Bounds on the strength of the ¹A₁ → ¹B₁ line of malononitrile

Malononitrile, C₃H₂N₂, has the SMILES N#CCC#N, whose order numbers its heavy atoms. The conformer taken has these (x, y, z) in Å and their images under x → −x and y → −y: N1 (0, −2.20, 0.98), C2 (0, −1.22, 0.36), C3 (0, 0, −0.46), H on C3 (0.88, 0, −1.11). Ĥ is the Coulomb Hamiltonian of 24 electrons (10 more are frozen) in 14 orbitals: 4a₁² 3b₂² 5a₁² 4b₂² 6a₁² 1b₁² 7a₁² 5b₂² 1a₂² 8a₁² 6b₂² 2b₁² of Hartree–Fock (RHF) in cc-pVDZ, and the lowest 2 of the 10 virtual combinations closest to the STO-3G space. Its rounded integrals define a finite-basis problem, not the continuum one. Energies are in mEh, with totals counted from E(RHF) = −223.659 Eh. The Fock levels are 4a₁ −1258, 3b₂ −1244, 5a₁ −1110 (41% on C3), 4b₂ −789 (40% on C3), 6a₁ −731 (46% on C3), 1b₁ −693 (50% on C3), 7a₁ −590, 5b₂ −584, 1a₂ −504, 8a₁ −501, 6b₂ −488, 2b₁ −479, 9a₁ 246 and 3b₁ 263. Percentages are uncertified weights of orbitals on atoms and, below, of vectors in excitations i → a of the RHF determinant (only the largest are listed). The active orbitals are then relaxed to minimize the mean energy of the two states below (CASSCF), and keep their names.

ψ₀ is the lowest of 861 ¹A₁ states and ψ₁ the lowest of 764 ¹B₁ states (in C₂v), ω above it. Bound T = |⟨ψ₁|Σx|ψ₀⟩|, with the sum over electrons, in bohr, and this component's oscillator strength f = ⅔ωT² (ω in Eh), given sharp floors under the next level of each symmetry. The trial pairs φ₀, φ₁ start from the determinant with RHF's occupations and its best combination of single excitations (rank 0/1), and are improved by the Ritz method in their Krylov spaces. Bounds are rounded outwards. Widths are taken from the printed bounds; other table entries, intermediate steps and diagnostics use unrounded values.

As an exception, the bounds on f come from the printed ones on T and ω. The sines s₀ and s₁ and the margin e are rounded up, and the percentage after “at least” down.

ψ₁ is 96% 2b₁ → 9a₁. The second levels, rounded down and proved by untimed Cholesky factorizations, are β = 369 for ¹A₁ (71% 8a₁ → 9a₁) and 440 for ¹B₁ (94% 8a₁ → 3b₁). Filling the highest eigenvalues of x in these orbitals, 1.18, 0.78, 0.78, 0.65, 0, 0, 0, 0, 0, 0, −0.65 and −0.78, with 24 electrons gives ‖Σx‖ ≤ 4.0.

A trial state with mean energy E and spread σ is within an angle tan θ ≤ σ/(β − E) of its target; call the resulting sines s₀ and s₁. Let t = |⟨φ₁|Σx|φ₀⟩|, and let Δ_j = √(‖Σx φ_j‖² − t²) be the size of whatever else the operator makes of φ_j. Splitting each ψ along and across its φ, Cauchy–Schwarz puts T within e = s₁Δ₀ + s₀Δ₁ + s₀s₁‖Σx‖ of t cos θ₀ cos θ₁.

At Krylov 6, tan θ₀ ≤ 5.475/(369 + 33.10) and tan θ₁ ≤ 12.36/(440 − 323.32), so s₀ = 0.0137 and s₁ = 0.106. There t = 0.1512, Δ₀ = 1.01 (56% 6a₁ → 3b₁ and 19% 7a₁ → 3b₁) and Δ₁ = 1.26 (35% 6a₁ 2b₁ → 9a₁ 3b₁ and 22% 4a₁ → 9a₁). So e = 0.106×1.01 + 0.0137×1.26 + 0.0137×0.106×4.0 ≈ 0.130, and T lies between 0.9943×0.1512 − e and 0.1512 + e, in [0.02, 0.29]. Temple's corrections σ²/(β − E) are 0.0745 and 1.31, which put ω in [355.1, 356.5] about E₁ − E₀ = 356.42.
trial pair | dimensions | ms | t | Δ₀ | Δ₁ | s₀ | s₁ | T | ω | f
rank 0/1 | 1/7 | 0.4 | 0.1452 | 1.03 | 1.30 | 0.522 | 0.871 | [0, 3.6] | [62, 483] | [0, 4.2]
Krylov 2 | 2/2 | 2 | 0.1461 | 1.01 | 1.25 | 0.182 | 0.559 | [0, 1.4] | [308, 373] | [0, 0.49]
Krylov 4 | 4/4 | 4 | 0.1492 | 1.01 | 1.26 | 0.0426 | 0.241 | [0, 0.49] | [349.8, 357.7] | [0, 0.058]
Krylov 6 | 6/6 | 6 | 0.1512 | 1.01 | 1.26 | 0.0137 | 0.106 | [0.02, 0.29] | [355.1, 356.5] | [0, 0.020]
Krylov 8 | 8/8 | 7 | 0.1517 | 1.01 | 1.26 | 0.00286 | 0.0449 | [0.102, 0.202] | [356.08, 356.33] | [0.0024, 0.0097]
Krylov 12 | 12/12 | 11 | 0.1520 | 1.01 | 1.26 | 0.000261 | 0.00745 | [0.144, 0.160] | [356.287, 356.294] | [0.0049, 0.0061]
Krylov 16 | 16/16 | 14 | 0.1522 | 1.01 | 1.26 | 3.04×10⁻⁵ | 0.00249 | [0.1496, 0.1548] | [356.292, 356.294] | [0.00531, 0.00570]
Krylov 24 | 24/24 | 21 | 0.1523 | 1.01 | 1.26 | 1.76×10⁻⁷ | 7.29×10⁻⁵ | [0.15219, 0.15235] | [356.292, 356.293] | [0.005501, 0.005514]

At Krylov 16, 98% of e comes from the upper state's angle alone; the upper state is 117 below its β, and the lower one 402. At Krylov 24, where one trial state is all but exact, T's interval, of first order in the errors, is 0.11% of its middle wide, while ω's, of second order, is 0.00028%. This space has no diffuse or outer correlating orbitals, so the real line can lie far from the model's. The starting pair gives f = 0.00486, at least 11% too low.